Two bosons and an impurity in a one-dimensional trap

Two identical bosons A of mass 6 and an atom B of mass 1 move on a continuous line, each in a harmonic trap with ħ = ω = 1. Pairs repel by gδ(x − x′), with g(AA) = 0.5 and g(AB) = 1. E is the third level of odd parity of the internal motion, without the centre of mass's ½.

Bounds are rounded outwards (lower ones down, upper ones up). Gaps come from the printed numbers.

In mass-scaled coordinates this is a plane oscillator, where a pair of reduced mass μ makes a δ line of strength γ = g√μ: 0.5√3 = 0.86603 for AA and 1√(6/7) = 0.92582 for AB. Each ordering fills a wedge of angle φ, with cos²φ = 3 × (6/7)/6² = 1/14 (74.50°) for AAB and cos²φ = (6/7) × (6/7)/1² = 36/49 (31.00°) for ABA. Free levels are 2, 4, 4, 6, 6, 6, 8, 8, …, and hard cores on all three pairs give 1 + 360°/74.50° in AAB, so 4 ≤ E ≤ 5.833.

In the free states with (3, 0) and (1, 2) quanta along and across AA, √π V = 0.86603 × [[1, 0], [0, 1/2]] + 2 × 0.92582 × [[0.0927, −0.0944], [−0.0944, 0.2987]] ≈ [[1.038, −0.175], [−0.175, 0.986]], with eigenvalues 0.835 and 1.189, so first order estimates 4 + 1.189/√π = 4.671.

Weinstein weakens each line by letting it act on only n Hermite modes. With G their free resolvent, each negative eigenvalue of 1/γ + G(ε) is a level lifted above ε. Take ε = 4.3 and the mode x exp(−x²/2), which leaves 2.8 for the motion across. On one line G = Γ(−1.15)/2Γ(−0.65) = −0.8232. Between lines whose directions differ by θ, √π G = Σⱼ C(2j, j) 4⁻ʲ cos²ʲ⁻¹θ (cos²θ − 2j sin²θ)/(2j + 2 − ε):
AA and AB, θ = 74.50°: √(1/14) × [−1/2.3 + (25/28)/0.3 − (153/1568)/1.7 − (55/6272)/3.7 − 0.000733/5.7 + …], so the whole series gives G = 0.3742
AB and the other AB, θ = 180° − 31.00°: −√(36/49) × [−1/2.3 − (5/49)/0.3 − (216/2401)/1.7 − (2430/16807)/3.7 − 0.150/5.7 + …], so G = 0.4601.
On AA and the normalized sum of the AB modes (whose coupling to AA gains √2), 1/γ + G = [[1.1547 − 0.8232, 0.5292], [0.5292, 1.0801 − 0.8232 + 0.4601]], with eigenvalues −0.039 and 1.09. Of three free levels under 4.3, two can stay, so E ≥ 4.3. At 4.35, [[0.476, 0.440], [0.440, 0.835]] lifts zero of three, too few.

Rayleigh–Ritz with polynomials in each wedge's polar coordinates gives upper bounds. Gaps are relative to the shift from 4, about 0.526.
n | trial functions | lower | upper | gap | time
1 | hard cores | 4.30 | 5.84 | 293% | 70 ms
2 | 12 | 4.52 | 4.77 | 48% | 80 ms
4 | 40 | 4.526060 | 4.526160 | 0.019% | 0.10 s
8 | 84 | 4.52606755 | 4.52606818 | 0.00012% | 0.17 s
So 4.52606755 ≤ E ≤ 4.52606818. Eight modes give 4.235 without AA (whose trial ⟨V⟩ is 0.252) and 4.355 without AB (whose trial ⟨V⟩ is 0.154).

The same methods enclose the other low levels of this symmetry.
level | free | bounds (lower at n = 8) | all cores hard
lowest | 2 | [2.430629, 2.430633] | 1 + 180°/74.50° ≈ 3.416 in AAB
second | 4 | [4.367426, 4.367432] | 3 + 180°/74.50° ≈ 5.416 in AAB
fourth | 6 | [6.326384, 6.326392] | 5 + 180°/74.50° ≈ 7.416 in AAB
fifth | 6 | [6.494711, 6.494713] | 3 + 360°/74.50° ≈ 7.832 in AAB
sixth | 6 | [6.614964, 6.614966] | 1 + 540°/74.50° ≈ 8.248 in AAB

Scaling all couplings:
g(AA), g(AB) | lower at n = 16 | upper
0.05, 0.1 | 4.0653668 | 4.0653669
0.25, 0.5 | 4.2959271 | 4.2959272
1, 2 | 4.8496137 | 4.8496140
5, 10 | 5.5398939 | 5.5398942